Enclosing the natural occupation numbers of trans-HNPH

HNPH is a chain H–N–P–H′ with dihedral angle τ (0° is cis), with z pointing from N to P and H in the yz plane on the +y side. It has N–H = 1.03 Å, N–P = 1.59 Å, P–H′ = 1.45 Å, ∠HNP = 109°, ∠H′PN = 99° and τ = 180°. Ĥ is the Coulomb Hamiltonian of 8 electrons (16 more are frozen) in 8 orbitals: 8a′² 9a′² 2a″² 10a′² of Hartree–Fock (RHF) in cc-pVDZ, and the span of their 4 most occupied MP2 natural virtuals. Its rounded integrals define a finite-basis problem, not the continuum one. Energies are in mEh, with totals counted from E(RHF) = −396.302 Eh. The Fock levels are 8a′ −571 (46% on N), 9a′ −531 (50% on N), 2a″ −416 (59% on N), 10a′ −376 (50% on P), 3a″ 153 (55% on P), 11a′ 340 (61% on P), 12a′ 554 (53% on P) and 13a′ 866. Percentages are uncertified weights of orbitals on atoms and, below, of vectors in excitations i → a of the RHF determinant (only the largest are listed).

ψ is the lowest of 924 ¹A′ states (in Cs), and n₁ ≥ … ≥ n₈ are the eigenvalues of its spin-summed one-electron density matrix. Given sharp floors L under its energy and β under the next level, bound them from the energies E and occupations of trial states φ: configuration interaction with at most a given number of unpaired electrons, the seniority. Bounds are rounded outwards. Widths are taken from the printed bounds; other table entries, intermediate steps and diagnostics use unrounded values.

As an exception, sums of occupations come from their rounded bounds. The margin (±) from Weyl's inequality is rounded up.

The second ¹A′ level (68% 2a″ → 3a″), rounded down, is β = 256. A verified Cholesky factorization of Ĥ − β plus a rank-one term proves that only ψ lies below it (this step needs the whole matrix, and is not timed below). A converged Temple bound gives L ≈ −91.797. By Eckart, the angle between φ and ψ has sin²θ ≤ (E − L)/(β − L). Half of any orbital's occupation is a probability, sin²α, and no measurement separates two states by more than their angle, so α moves by at most θ. By min–max this holds for each n_k.

Seniority 4 lies 0.41970 above L, so θ ≤ arcsin √(0.41970/347.797) ≈ 0.03475. Its n₅ = 0.0830 has α = 0.2052, so ψ's lies between 2 sin²(0.2052 − θ) and 2 sin²(0.2052 + θ), in [0.057, 0.113]. Its n₄ = 1.9216 has α = 1.3715, so ψ's lies between 2 sin²(1.3715 − θ) and 2 sin²(1.3715 + θ), in [1.892, 1.947]. Weyl's inequality with the trace distance gives only n₅ = 0.0830 ± 0.0695. The last column divides by the uncertified true n₅ = 0.0829.
φ | dimension | ms to find φ | E − L | θ ≤ | true θ (uncertified) | n₄ of φ | of ψ | n₅ of φ | of ψ | width/n₅
RHF | 1 | <0.1 | 91.8 | 0.540 | 0.27 | 2 | [1.472, 2] | 0 | [0, 0.528] | 6.4
seniority 0 | 70 | 0.7 | 44.7 | 0.367 | 0.18 | 1.9042 | [1.386, 2] | 0.0987 | [0, 0.620] | 7.5
seniority 2 | 390 | 11 | 33.2 | 0.315 | 0.16 | 1.9035 | [1.478, 2] | 0.1005 | [0, 0.530] | 6.4
seniority 4 | 750 | 63 | 0.420 | 0.0348 | 0.013 | 1.9216 | [1.892, 1.947] | 0.0830 | [0.057, 0.113] | 0.68
seniority 6 | 910 | 110 | 0.0838 | 0.0156 | 0.0056 | 1.9217 | [1.909, 1.934] | 0.0829 | [0.071, 0.096] | 0.30

With seniority 6's θ ≤ 0.0156:
occupation | φ's natural orbital | in φ | α | in ψ
n₁ | 90% 8a′ | 1.9837 | 1.4803 | [1.977, 1.989]
n₂ | 89% 9a′ | 1.9807 | 1.4724 | [1.974, 1.987]
n₃ | 92% 10a′ | 1.9682 | 1.4443 | [1.959, 1.976]
n₄ | 100% 2a″ | 1.9217 | 1.3716 | [1.909, 1.934]
n₅ | 100% 3a″ | 0.0829 | 0.2051 | [0.071, 0.096]
n₆ | 83% 11a′ | 0.0317 | 0.1262 | [0.024, 0.040]
n₇ | 92% 12a′ | 0.0179 | 0.0948 | [0.012, 0.025]
n₈ | 88% 13a′ | 0.0133 | 0.0816 | [0.008, 0.019]

The weak occupations, from n₅ on, add up to [0.115, 0.180], while 8 less the others gives [0.114, 0.181]. Between 0.02 and 1.98, a common rule for choosing active orbitals, lie n₃ to n₆, and n₁, n₂ and n₇ remain undecided. Lowering L by 0.1 would widen n₅ to [0.065, 0.103], by 1 to [0.044, 0.134] and by 10 to [0.002, 0.267].

Varying N–P, with new orbitals, seniority 6 gives:
N–P | E − L | β − L | θ ≤ | n₄ of φ | of ψ | n₅ of φ | of ψ
1.40 Å | 0.0561 | 411 | 0.0117 | 1.9506 (2a″) | [1.943, 1.958] | 0.0540 (3a″) | [0.046, 0.062]
1.59 Å | 0.0838 | 348 | 0.0156 | 1.9217 (2a″) | [1.909, 1.934] | 0.0829 (3a″) | [0.071, 0.096]
1.90 Å | 0.114 | 248 | 0.0215 | 1.8346 (2a″) | [1.810, 1.858] | 0.1705 (3a″) | [0.147, 0.196]
2.10 Å | 0.0425 | 203 | 0.0145 | 1.7399 (2a″) | [1.720, 1.760] | 0.2654 (3a″) | [0.246, 0.286]
2.50 Å | 0.00974 | 127 | 0.00876 | 1.8797 (2a″) | [1.871, 1.888] | 0.1287 (3a″) | [0.120, 0.138]

So n₅ is higher at 2.10 Å than at any other value shown.